Order of two Bloch levels at X in a face-centred cubic lattice with space group F4̄3m

A particle in the infinite continuum has H = −∇² + V, with

V = 2 C₁ − C₂
C₁ = cos x cos y cos z
C₂ = sin 2x sin 2y sin 2z

Lengths are in units of a/2π and energies of (2πħ/a)²/2m, for a cube of side a. Reciprocal vectors G = (h, j, l) have integer entries that are all even or all odd, and |G|² = h² + j² + l².

At Bloch vector k = (1, 0, 0), sector A is odd under (x, y, z) → (−x, −y, z) and (−x, −z, y). Sector B is even under (x, −z, −y) and (−x, −y, z). Bound their lowest levels, E_A and E_B, and Δ = E_B − E_A.

Bounds are rounded outwards (lower ones down, upper ones up). Percentages, and bounds on Δ for this V, come from the printed numbers.

Term by term V ≥ −(2×1 + 1×1) = −3, and subdividing the cell proves V ≥ v = −2.01.

Sector A has symmetrized waves of kinetic energy 1, 2, 5, …, of which 15 are needed.

function | kinetic energy t | mean square
f₁ = sin x | 1 | 1/2
f₂ = sin y sin z | 2 | 1/4
f₃ = sin x cos 2y + sin x cos 2z | 5 | 1/2
f₄ = sin 2x cos y cos z | 6 | 1/8
f₅ = sin 3x | 9 | 1/2
f₆ = cos x sin 2y sin 2z | 9 | 1/8
f₇ = sin x cos 2y cos 2z | 9 | 1/8
f₈ = sin 3y sin z + sin y sin 3z | 10 | 1/2
f₉ = sin 3x cos 2y + sin 3x cos 2z | 13 | 1/2
f₁₀ = cos 3x sin 2y sin 2z | 17 | 1/8
f₁₁ = sin 3x cos 2y cos 2z | 17 | 1/8
f₁₂ = cos 4x sin y sin z | 18 | 1/8
f₁₃ = sin 3y sin 3z | 18 | 1/4
f₁₄ = cos 4x sin 3y sin z + cos 4x sin y sin 3z | 26 | 1/4
f₁₅ = cos 4x sin 3y sin 3z | 34 | 1/8

C₁f₁ = (1/2) f₄
C₂f₁ = (1/2) f₆ − (1/2) f₁₀
Vf₁ = f₄ − 0.5 f₆ + 0.5 f₁₀
C₁f₄ = (1/8) f₁ + (1/8) f₃ + (1/8) f₅ + (1/8) f₇ + (1/8) f₉ + (1/8) f₁₁
C₂f₄ = (1/8) f₂ + (1/8) f₈ − (1/8) f₁₂ + (1/8) f₁₃ − (1/8) f₁₄ − (1/8) f₁₅
Vf₄ = 0.25 f₁ − 0.125 f₂ + 0.25 f₃ + 0.25 f₅ + 0.25 f₇ − 0.125 f₈ + 0.25 f₉ + 0.25 f₁₁ + 0.125 f₁₂ − 0.125 f₁₃ + 0.125 f₁₄ + 0.125 f₁₅

So f₁ has energy θ = 1, and squared couplings (after normalization) w₄ = 1²/4 = 0.25, w₆ = 0.5²/4 = 0.0625 and w₁₀ = 0.5²/4 = 0.0625. Orthogonal to f₁ and f₄, H ≥ t + v ≥ 2 − 2.01 = −0.01. So E = −0.02 is a lower bound if the Schur complement of H − E on f₁ and f₄ is nonnegative. Each other function lowers that by at most the product of its couplings over t + v − E, which leaves 1/2 × [[a, b], [b, c]], with
a = 1.02 − 0.0625/7.01 − 0.0625/15.01 ≥ 1.006
c = 1.505 − 0.0078125/0.01 − 0.0625/3.01 − 0.078125/7.01 − 0.015625/8.01 − 0.0625/11.01 − 0.015625/15.01 − (3/256)/16.01 − 0.0078125/24.01 − (1/256)/32.01 ≥ 0.681
b = 0.25
As a > 0 and ac ≥ b², E_A ≥ −0.02. From above, f₁ + u f₄ has energy (1 + 0.5 u + 1.5 u²)/(1 + 0.25 u²), and u = −0.2 gives E_A ≤ 0.96.

Sector B starts at t = 1, 2, 5, …, of which ten are needed.

function | t | mean square
g₁ = cos x | 1 | 1/2
g₂ = cos y cos z | 2 | 1/4
g₃ = cos x cos 2y + cos x cos 2z | 5 | 1/2
g₄ = cos 2x cos y cos z | 6 | 1/8
g₅ = sin 2x sin y sin z | 6 | 1/8
g₆ = cos x cos 2y cos 2z | 9 | 1/8
g₇ = sin x sin 2y sin 2z | 9 | 1/8
g₈ = sin 2x sin 3y sin z + sin 2x sin y sin 3z | 14 | 1/4
g₉ = sin 3x sin 2y sin 2z | 17 | 1/8
g₁₀ = sin 2x sin 3y sin 3z | 22 | 1/8

C₁g₁ = (1/2) g₂ + (1/2) g₄
C₂g₁ = (1/2) g₇ + (1/2) g₉
Vg₁ = g₂ + g₄ − 0.5 g₇ − 0.5 g₉
C₁g₂ = (1/4) g₁ + (1/4) g₃ + (1/4) g₆
C₂g₂ = (1/4) g₅ + (1/4) g₈ + (1/4) g₁₀
Vg₂ = 0.5 g₁ + 0.5 g₃ − 0.25 g₅ + 0.5 g₆ − 0.25 g₈ − 0.25 g₁₀

Here θ = 1, and w₂ = 1²/2 = 0.5, w₄ = 1²/4 = 0.25, w₇ = 0.5²/4 = 0.0625 and w₉ = 0.5²/4 = 0.0625. Keeping g₁ and g₂, with E = 0.51 below 5 − 2.01:
a = 0.49 − 0.25/3.48 − 0.0625/6.48 − 0.0625/14.48 ≥ 0.404
c = 0.745 − 0.25/2.48 − 0.015625/3.48 − 0.0625/6.48 − 0.03125/11.48 − 0.015625/19.48 ≥ 0.626
b = 0.5
As a > 0 and ac ≥ b², E_B ≥ 0.51. From above, g₁ + u g₂ has energy (1 + u + u²)/(1 + 0.5 u²), and u = −0.73 gives E_B ≤ 0.64.

So far −0.45 ≤ Δ ≤ 0.66, which leaves the order open. Now let P project on a sector's n functions of least kinetic energy, listed above or not. Ritz's upper bound ignores the rest. Schur's lower bound keeps the couplings to them, but lowers V to −2.01 among them. Aronszajn's lowers W = V + 2.01 ≥ 0 to WP(PWP)⁻¹PW, and also bounds the second level, which Temple's inequality needs.

sector | n | Ritz (upper) | Schur | Aronszajn | Temple | (upper − best lower)/splitting | time
A | 1 | 1.00 | −0.02 | −0.02 | no bound | 264% | 5 ms
A | 3 | 1.000 | 0.900 | 0.909 | 0.608 | 24% | 6 ms
A | 8 | 0.9410 | 0.9358 | 0.9359 | 0.8742 | 1.3% | 6 ms
A | 18 | 0.936546 | 0.936501 | 0.936502 | 0.935491 | 0.011% | 6 ms
A | 40 | 0.9365058 | 0.9365047 | 0.9365047 | 0.9364671 | 0.00028% | 9 ms
B | 1 | 1.00 | −0.39 | −0.19 | −1.82 | 308% | 4 ms
B | 3 | 0.609 | 0.523 | 0.531 | 0.364 | 20% | 6 ms
B | 8 | 0.5551 | 0.5489 | 0.5491 | 0.5052 | 1.6% | 5 ms
B | 18 | 0.55014 | 0.54961 | 0.54961 | 0.54384 | 0.14% | 6 ms
B | 40 | 0.5496556 | 0.5496542 | 0.5496542 | 0.5496227 | 0.00036% | 10 ms

Hence −0.3868516 ≤ Δ ≤ −0.3868491, and B is lower. Among all the levels at this k (uncertified), E_A is band 2 and E_B is band 1.

First-order perturbation theory gives Δ = 0, missing the splitting. Second order gives 1 − 0.25/5 − 0.0625/8 − 0.0625/16 ≈ 0.9383 for A, which is provably too high, by about 0.46% of |Δ|. For B it gives 1 − 0.5/1 − 0.25/5 − 0.0625/8 − 0.0625/16 ≈ 0.4383, which is provably too low, by about 29% of |Δ|.

By Hellmann–Feynman, ⟨C⟩ is a level's slope in that term's amplitude. Every term has mean 0 in f₁ and g₁. The means in the converged states are uncertified, and the last column is proved.

term | mean in state A | in state B | Δ without the term
C₁ | −0.05 | −0.37 | [−0.000001, 0.000001]
C₂ | 0.03 | 0.02 | [−0.388, −0.387]